Weighted clusters for a Kitaev–Heisenberg-type model on the hyperoctagon lattice, K = −1, J = 0.3

Spins 1/2 with Pauli matrices σ = (X, Y, Z) sit on the infinite hyperoctagon lattice (the cubic three-coordinated net (10,3)-a). Its 3D cell has four sites (A1 to A4), and A4(1,0,0) is A4 shifted by (1,0,0) cells. Each cell's six bonds are equivalent, with K = −1: x-bonds A1–A2, A3–A4(1,0,0); y-bonds A1–A3(0,1,0), A2–A4; z-bonds A1–A4(0,0,−1), A2–A3.
H = Σ K σᵞᵢσᵞⱼ + J Σ σᵢ·σⱼ counts each bond once, with J = 0.3. Here γ is the bond's own axis. Bound the ground-state energy per site, e.

Bounds are rounded outwards (lower ones down, upper ones up), and a tiny safety margin can shift even round values. Unless stated otherwise, gaps and percentages come from the printed numbers.

Let k be the mean of ⟨σᵞσᵞ⟩ over the bonds and c that of ⟨σ·σ⟩ over the bonds. Then e = −1.5 k + 0.45 c. A symmetry that permutes the bonds' axes permutes X, Y and Z with them, by a rotation that includes time reversal if the permutation is odd. One bond is diagonal in Bell states, with levels 0.1, 1.3, −0.7, −0.7. Term by term, e ≥ −(3/2) × 0.7 = −1.0500.

Any state bounds e from above. These repeat a unit along the given cell vectors, perhaps with commuting or disjoint gates on top, so that interval arithmetic can evaluate them on the infinite lattice.
optimized unit | repeated by | e ≤
four unentangled spins | (1,0,0) (0,1,0) (0,0,1) | −0.65 + 10⁻⁶
four spins with 6 commuting gates exp(−iθSᶻSᶻ), one a bond, in local axes | (1,0,0) (0,1,0) (0,0,1) | −0.6889
one 16-site cluster | (1,1,2) (1,−1,0) (0,1,−1) | −0.6849
one 12-site cluster joined by three 4-site gates | (1,1,2) (1,0,0) (0,1,−1) | −0.6906

For Anderson's cluster bound, spread one cell's total couplings, −6 for k and 1.8 for c, over the matching terms in a cluster, to make an operator W. Averaged over its symmetry copies, ⟨W⟩ = 4e in the ground state, so e ≥ λ/4 for its lowest eigenvalue λ. The weights can be tuned, and other terms added with weights that cancel over equivalent places, since neither changes that average. These are six of 27 clusters tried with tuned weights, each the best trade-off of bound and simplicity in its size range, except V, picked as a weaker contrast:
I, A1 with its three neighbours: A1, A2, A3(0,1,0), A4(0,0,−1)
II, a bond with its four neighbours: A1, A2, A3, A4, A3(0,1,0), A4(0,0,−1)
III, A1 with its three neighbours and four further sites: A1, A2, A3(0,1,0), A4(0,0,−1), A2(0,1,0), A2(0,0,−1), A3(−1,0,−1), A4(1,1,0)
IV, A1 with its three neighbours and six further sites: A1, A2, A3(0,1,0), A4(0,0,−1), A3, A4, A2(0,1,0), A2(0,0,−1), A3(−1,0,−1), A4(1,1,0)
V, a decagon: A1, A2, A3, A4(1,0,0), A2(1,0,0), A1(1,0,0), A4(1,0,−1), A3(0,0,−1), A2(0,0,−1), A4(0,0,−1)
VI, A1 with its three neighbours and eight further sites: A1, A2, A3(0,1,0), A4(0,0,−1), A2(0,1,0), A2(0,0,−1), A3(−1,0,−1), A4(1,1,0), A3, A4, A3(−1,0,0), A4(1,0,0)

The table has certified lower bounds on e, with the number of free weights in brackets. The gap is from a row's best bound to the best trial state's energy, relative to that energy's magnitude, 0.6906.
cluster | sites | bonds | equal weights | tuned weights | added pair terms | added four-site terms | gap | seconds
I | 4 | 3 | −0.7501 | none free | none free | none free | 8.6% | <0.1
II | 6 | 5 | −0.7671 | −0.7257 (2) | −0.7107 (7) | −0.7097 (14) | 2.8% | 0.2
III | 8 | 7 | −0.7642 | −0.7164 (6) | −0.7028 (31) | not run | 1.8% | 0.5
IV | 10 | 9 | −0.7330 | −0.7102 (2) | −0.6989 (10) | not run | 1.2% | 0.6
V | 10 | 10 | −0.7849 | −0.7611 (4) | −0.7383 (23) | not run | 6.9% | 0.8
VI | 12 | 11 | −0.7728 | −0.7098 (10) | −0.6976 (82) | not run | 1.0% | 45
On VI, tuned weights close 77% of the gap from −0.7728 and added pair terms 15%. The 8 sites of III beat the 10 of V by 0.0355.

Number the sites of IV from 1 to 10. Each row's terms share its weight evenly.
for | terms | equal weight | mean in a ground state of that W | tuned weight
k | 1–2, 1–3, 1–4 | −2 | 0.333 | −3
k | 2–5, 2–6, 3–7, 3–10, 4–8, 4–9 | −4 | 0.621 | −3
c | 1–2, 1–3, 1–4 | 0.6 | −0.228 | 0.8
c | 2–5, 2–6, 3–7, 3–10, 4–8, 4–9 | 1.2 | 0.297 | 1
Equal weights let k be 0.333 on 1–2 but 0.621 on the equivalent 2–5. Tuning gives these two terms the weights −1.0 and −0.50, and both means become 0.488 in a mixture of the tuned W's lowest states. With these rounded weights, interval Cholesky factorization proves W ≥ −2.8409, so e ≥ −0.7103. The table's −0.7102 comes from a separate certificate, with the weights tuned to seven decimals.

That optimum still tells apart operators that the lattice makes equivalent. Added terms equalize the sets (a), (b) and (c) in turn, each the best of up to four tried, using seven of the eight further free weights.
set | added terms | mean just before its turn | weight
(a) | X₁X₅, X₁X₆, Y₁Y₇, Y₁Y₁₀, Z₁Z₈, Z₁Z₉ | −0.283 | 0.88
(a) | X₁X₉, X₁X₁₀, Y₁Y₆, Y₁Y₈, Z₁Z₅, Z₁Z₇ | −0.400 | −0.3
(a) | X₂X₃, X₂X₄, Y₂Y₃, Y₃Y₄, Z₂Z₄, Z₃Z₄ | −0.312 | −0.53
(a) | X₇X₁₀, X₈X₉, Y₅Y₆, Y₈Y₉, Z₅Z₆, Z₇Z₁₀ | −0.332 | −0.05
(b) | X₁X₃, X₁X₄, Y₁Y₂, Y₁Y₄, Z₁Z₂, Z₁Z₃ | −0.232 | 0.54
(b) | X₂X₅, X₂X₆, Y₃Y₁₀, Y₃Y₇, Z₄Z₈, Z₄Z₉ | −0.279 | −0.48
(b) | X₃X₇, X₄X₈, Y₂Y₅, Y₄Y₉, Z₂Z₆, Z₃Z₁₀ | −0.184 | −0.06
(c) | X₁X₇, X₁X₈, Y₁Y₅, Y₁Y₉, Z₁Z₆, Z₁Z₁₀ | 0.229 | −0.19
(c) | X₃X₄, Y₂Y₄, Z₂Z₃ | 0.235 | 0.09
(c) | X₅X₆, Y₇Y₁₀, Z₈Z₉ | 0.275 | 0.1
The four earlier weights are now −5.21, −0.79, 1.8, 0. With this rounding, W ≥ −2.7978, so e ≥ −0.6995, a gain of 0.0108. With unrounded weights, the three steps bring 73%, 20% and 7% of the gain. The table's −0.6989 comes from a separate certificate, with all ten free weights tuned to seven decimals.

The best lower bound is the table's entry for VI with added pair terms, whose certificate isn't printed. So −0.6976 ≤ e ≤ −0.6906, which is 0.0406 to 0.0476 below the unentangled state's −0.65. Diagonalizing 16 sites with periods (1,2,1) (1,0,1) (1,0,−1) gives an uncertified −0.6936.
uncertified mean | optimum of cluster VI | best trial state | difference × coefficient in e
k | 0.4610 | 0.4400 | 0.0315
c | −0.0135 | −0.0680 | −0.0245
The last column adds up to 0.0070, which is cluster VI's gap.

Retuning cluster IV, without added terms, at other values of J gives these bounds, beside its uncertified means:
J | e ≥ | k | c
−0.3 | −1.1728 | 0.53 | 0.84
−0.1 | −0.9309 | 0.54 | 0.76
0.1 | −0.7678 | 0.54 | 0.31
0.5 | −0.7501 | 0.33 | −0.33
0.7 | −0.9424 | −0.18 | −1.16
1.1 | −1.8114 | −0.46 | −1.52
Used as a trial state at another J, the original ground state has energy e + (1.5 c)(J − 0.3), which can't be below that row's bound. Since e ≤ −0.6906, J = 0.5 gives c ≥ (−0.7501 + 0.6906)/0.3 ≥ −0.199 and J = 0.1 gives c ≤ (−0.7678 + 0.6906)/(−0.3) ≤ 0.258.